From D towards DQG, one inequality at a time: silirene (C₂H₄Si), (6e, 6o)

The model geometry is C2v, with these bond lengths in Å: C1–C2 1.34; each Si–C 1.82; C1–H1, C2–H2 1.09; Si–H3, Si–H4 1.49. Angles: H3–Si–C1 122°, H1–C1–Si 155°. Dihedrals: C2–Si–C1–H1 180°, H3–Si–C1–C2 about 104°. H is the Coulomb Hamiltonian of 6 electrons in the 6 natural orbitals of a ¹A₁ CASSCF/cc-pVDZ solution, with 12 inner orbitals (7 a₁, 2 b₁, 3 b₂) kept full. This finite model is defined by its integrals in double precision, and its lower bounds say nothing about the continuum.

Orbitals (C2v labels; main atomic weights):
1 (a₁): σ(C–H); H1/H2 1s 42%, C 2p 39%
2 (b₂): σ(C–H); H1/H2 1s 45%, C 2p 35%
3 (b₁): mixed; C 2p 94%
4 (a₂): mixed; C 2p 100%
5 (a₁): σ*(C–H); H1/H2 1s 55%, C 2s 21%
6 (b₂): σ*(C–H); H1/H2 1s 53%, C 2p 26%

The determinant Φ with occupations |222000⟩ lies at −366.9124 hartree. E is H's lowest singlet eigenvalue, in millihartree (mEh) from there, and −E will be called the correlation energy. Starting from the D lower bound, how much does each short violated inequality of type Q or G buy?

Energy bounds are rounded outwards (lower ones down, upper ones up). The gaps and percentages that follow come from the printed numbers.

⟨H⟩ is linear in the one- and two-electron density matrices (the moments), so its minimum under conditions that every state obeys is a lower bound, here certified in interval arithmetic. The minimizing moments are called the optimum. With annihilators a, occupations n = a†a and their total N, ⟨B†B⟩ ≥ 0 for any linear combination B of monomials aa (D), a†a† (Q) or a†a (G). The moments are spin-invariant, and obey the sum rules ⟨X(N − 6)⟩ = ⟨XS_z⟩ = 0 for X = 1 or a†a.

Full CI (52 ¹A₁ functions) gives a state Ψ with the leading weights |222000⟩ 0.948, |220200⟩ 0.032, |112011⟩ 0.0076, |022020⟩ 0.0022, |202002⟩ 0.0020, |121101⟩ 0.0020 and occupations 1.982, 1.981, 1.931, 0.070, 0.018, 0.017. Ψ proves E ≤ −59.89 and is numerically exact, so a lower bound's gap to that is its own slack. D gives E ≥ −2766.2, a gap of 4519% of the correlation energy, and DQG gives E ≥ −64.08 (7.0%, in 0.08 s). Each step below finds a few monomials that expose a violation in the last optimum, imposes the condition on all their combinations (a small block of its matrix), and minimizes again. Progress is given as a share of the way from D to DQG. Moments are uncertified, and those of the D optimum include the occupations 2.984, 2.976, 0.000, 0.000, 0.016, 0.024.

Step 1. The optimum violates G on orbitals 1, 2 [σ(C–H)]. Take B₁ = a†₂↑a₁↓ and B₂ = a†₁↑a₂↓.
rounded mean of | Ψ | D
B₁†B₁ = n₁↓(1−n₂↑) = n₁↓ − n₁↓n₂↑ | 0.005 | 0.011
B₂†B₂ = (1−n₁↑)n₂↓ = n₂↓ − n₁↑n₂↓ | 0.005 | 0.007
B₁†B₂ = a†₁↓a₂↑a†₁↑a₂↓ = −a†₁↑a†₁↓a₂↓a₂↑ | −0.004 | 2.961
In the last column the cross term's size exceeds the Cauchy–Schwarz limit √(0.011×0.007) = 0.009. For B = B₁ − B₂, ⟨B†B⟩ = 0.011 + 0.007 − 2×2.961 = −5.904, against 0.018 in Ψ. Then E ≥ −1491.7, up by 1274.5, and 47% of the way.

Step 2. The optimum violates G on orbitals 1, 2 [σ(C–H)] and 3, 4 [mixed]. Take B₁ = a†₁↑a₃↓ and B₂ = a†₂↑a₄↓.
rounded mean of | Ψ | after step 1
B₁†B₁ = (1−n₁↑)n₃↓ = n₃↓ − n₁↑n₃↓ | 0.008 | 0.086
B₂†B₂ = (1−n₂↑)n₄↓ = n₄↓ − n₂↑n₄↓ | 0.001 | 0.035
B₁†B₂ = a†₃↓a₁↑a†₂↑a₄↓ = −a†₂↑a†₃↓a₄↓a₁↑ | 0.000 | 1.101
In the last column the cross term's size exceeds the Cauchy–Schwarz limit √(0.086×0.035) = 0.055. For B = B₁ − B₂, ⟨B†B⟩ = 0.086 + 0.035 − 2×1.101 = −2.081, against 0.009 in Ψ. Then E ≥ −1466.7, up by 25.0, and 48% of the way.

Step 3. The optimum violates Q on orbitals 1, 2 [σ(C–H)]. Take B₁ = a†₁↑a†₂↓ and B₂ = a†₁↓a†₂↑.
rounded mean of | Ψ | after step 2
B₁†B₁ = (1−n₁↑)(1−n₂↓) = 1 − n₁↑ − n₂↓ + n₁↑n₂↓ | 0.004 | −0.483
B₂†B₂ = (1−n₁↓)(1−n₂↑) = 1 − n₁↓ − n₂↑ + n₁↓n₂↑ | 0.004 | −0.483
B₁†B₂ = a₂↓a₁↑a†₁↓a†₂↑ = a†₁↓a†₂↑a₂↓a₁↑ | −0.004 | 1.415
The last column's −0.483 for B₁ is already impossible, and the cross term makes it worse. For B = B₁ − B₂, ⟨B†B⟩ = −0.483 − 0.483 − 2×1.415 = −3.796, against 0.016 in Ψ. Then E ≥ −641.7, up by 825.0, and 79% of the way.

Step 4. The optimum violates G on orbitals 2 [σ(C–H)] and 3 [mixed]. For B = a†₂↑a₃↓, B†B = (1−n₂↑)n₃↓ = n₃↓ − n₂↑n₃↓ has the mean 0.008 in Ψ, but −0.756 in that optimum. Then E ≥ −615.4, up by 26.3, and 80% of the way.

Step 5. The optimum violates Q on orbitals 2 [σ(C–H)] and 3 [mixed]. Take B₁ = a†₃↑a†₃↓ and B₂ = a†₂↑a†₂↓.
rounded mean of | Ψ | after step 4
B₁†B₁ = (1−n₃↑)(1−n₃↓) = 1 − n₃↑ − n₃↓ + n₃↑n₃↓ | 0.033 | 0.433
B₂†B₂ = (1−n₂↑)(1−n₂↓) = 1 − n₂↑ − n₂↓ + n₂↑n₂↓ | 0.004 | −0.040
B₁†B₂ = a₃↓a₃↑a†₂↑a†₂↓ = a†₂↑a†₂↓a₃↓a₃↑ | 0.003 | 0.741
The last column's −0.040 for B₂ is already impossible, and the cross term makes it worse. For B = B₁ − B₂, ⟨B†B⟩ = 0.433 − 0.040 − 2×0.741 = −1.089, against 0.031 in Ψ. Then E ≥ −604.6, up by 10.8, and 80% of the way.

Step 6. The optimum violates Q on orbitals 1, 2 [σ(C–H)] and 3, 4 [mixed]. Take B₁ = a†₁↑a†₃↑ and B₂ = a†₂↑a†₄↑.
rounded mean of | Ψ | after step 5
B₁†B₁ = (1−n₁↑)(1−n₃↑) = 1 − n₁↑ − n₃↑ + n₁↑n₃↑ | 0.000 | 0.097
B₂†B₂ = (1−n₂↑)(1−n₄↑) = 1 − n₂↑ − n₄↑ + n₂↑n₄↑ | 0.008 | 0.094
B₁†B₂ = a₃↑a₁↑a†₂↑a†₄↑ = a†₂↑a†₄↑a₃↑a₁↑ | 0.000 | −0.487
In the last column the cross term's size exceeds the Cauchy–Schwarz limit √(0.097×0.094) = 0.095. For B = B₁ + B₂, ⟨B†B⟩ = 0.097 + 0.094 − 2×0.487 = −0.783, against 0.008 in Ψ. Then E ≥ −450.8, up by 153.8, and 86% of the way.

Step 7. The optimum violates G on orbitals 1, 2 [σ(C–H)] and 6 [σ*(C–H)]. Take B₁ = a†₂↓a₁↓ and B₂ = a†₁↑a₆↑.
rounded mean of | Ψ | after step 6
B₁†B₁ = n₁↓(1−n₂↓) = n₁↓ − n₁↓n₂↓ | 0.009 | 0.039
B₂†B₂ = (1−n₁↑)n₆↑ = n₆↑ − n₁↑n₆↑ | 0.004 | −0.078
B₁†B₂ = a†₁↓a₂↓a†₁↑a₆↑ = −a†₁↑a†₁↓a₆↑a₂↓ | 0.000 | −0.522
The last column's −0.078 for B₂ is already impossible, and the cross term makes it worse. For B = B₁ + B₂, ⟨B†B⟩ = 0.039 − 0.078 − 2×0.522 = −1.083, against 0.013 in Ψ. Then E ≥ −430.5, up by 20.3, and 86% of the way.

Step 8. The optimum violates G on orbitals 1, 2 [σ(C–H)] and 5, 6 [σ*(C–H)]. Take B₁ = a†₂↑a₅↓ and B₂ = a†₁↑a₆↓.
rounded mean of | Ψ | after step 7
B₁†B₁ = (1−n₂↑)n₅↓ = n₅↓ − n₂↑n₅↓ | 0.005 | −0.113
B₂†B₂ = (1−n₁↑)n₆↓ = n₆↓ − n₁↑n₆↓ | 0.004 | −0.141
B₁†B₂ = a†₅↓a₂↑a†₁↑a₆↓ = −a†₁↑a†₅↓a₆↓a₂↑ | 0.004 | 0.420
The last column's −0.141 for B₂ is already impossible, and the cross term makes it worse. For B = B₁ − B₂, ⟨B†B⟩ = −0.113 − 0.141 − 2×0.420 = −1.094, against 0.001 in Ψ. Then E ≥ −385.6, up by 44.9, and 88% of the way.

Step 9. The optimum violates G on orbitals 1 [σ(C–H)] and 3 [mixed]. Take B₁ = a†₃↓a₁↓ and B₂ = a†₁↑a₃↑.
rounded mean of | Ψ | after step 8
B₁†B₁ = n₁↓(1−n₃↓) = n₁↓ − n₁↓n₃↓ | 0.034 | 0.118
B₂†B₂ = (1−n₁↑)n₃↑ = n₃↑ − n₁↑n₃↑ | 0.009 | 0.025
B₁†B₂ = a†₁↓a₃↓a†₁↑a₃↑ = a†₁↑a†₁↓a₃↓a₃↑ | 0.002 | −1.046
In the last column the cross term's size exceeds the Cauchy–Schwarz limit √(0.118×0.025) = 0.054. For B = B₁ + B₂, ⟨B†B⟩ = 0.118 + 0.025 − 2×1.046 = −1.949, against 0.047 in Ψ. Then E ≥ −379.0, up by 6.6, and 88% of the way.

Step 10. The optimum violates Q on orbitals 1, 2 [σ(C–H)] and 3, 4 [mixed]. Take B₁ = a†₁↑a†₄↑ and B₂ = a†₂↑a†₃↑.
rounded mean of | Ψ | after step 9
B₁†B₁ = (1−n₁↑)(1−n₄↑) = 1 − n₁↑ − n₄↑ + n₁↑n₄↑ | 0.008 | 0.061
B₂†B₂ = (1−n₂↑)(1−n₃↑) = 1 − n₂↑ − n₃↑ + n₂↑n₃↑ | 0.000 | 0.034
B₁†B₂ = a₄↑a₁↑a†₂↑a†₃↑ = a†₂↑a†₃↑a₄↑a₁↑ | 0.000 | −0.398
In the last column the cross term's size exceeds the Cauchy–Schwarz limit √(0.061×0.034) = 0.046. For B = B₁ + B₂, ⟨B†B⟩ = 0.061 + 0.034 − 2×0.398 = −0.701, against 0.008 in Ψ. Then E ≥ −291.2, up by 87.8, and 92% of the way.

Some later steps, taken in the same way:
step | type | the block's lowest eigenvalue | E ≥ | of the way | gap over −E
15 | G | −0.18 | −240.3 | 93% | 301%
20 | G | −0.068 | −224.7 | 94% | 275%
30 | G | −0.049 | −194.5 | 95% | 225%
40 | Q | −0.035 | −172.6 | 96% | 188%

At step 10, withdrawing the block of step 1, 2, 3, 4, 5, 6, 7, 8, 9 or 10 would cost 468.7, 160.0, 406.1, under 0.1, 9.5, 178.1, 7.3, 97.5, 10.5 or 87.8 mEh. After step 40, the whole matrices still have an eigenvalue of −0.086 in Q and −0.29 in G.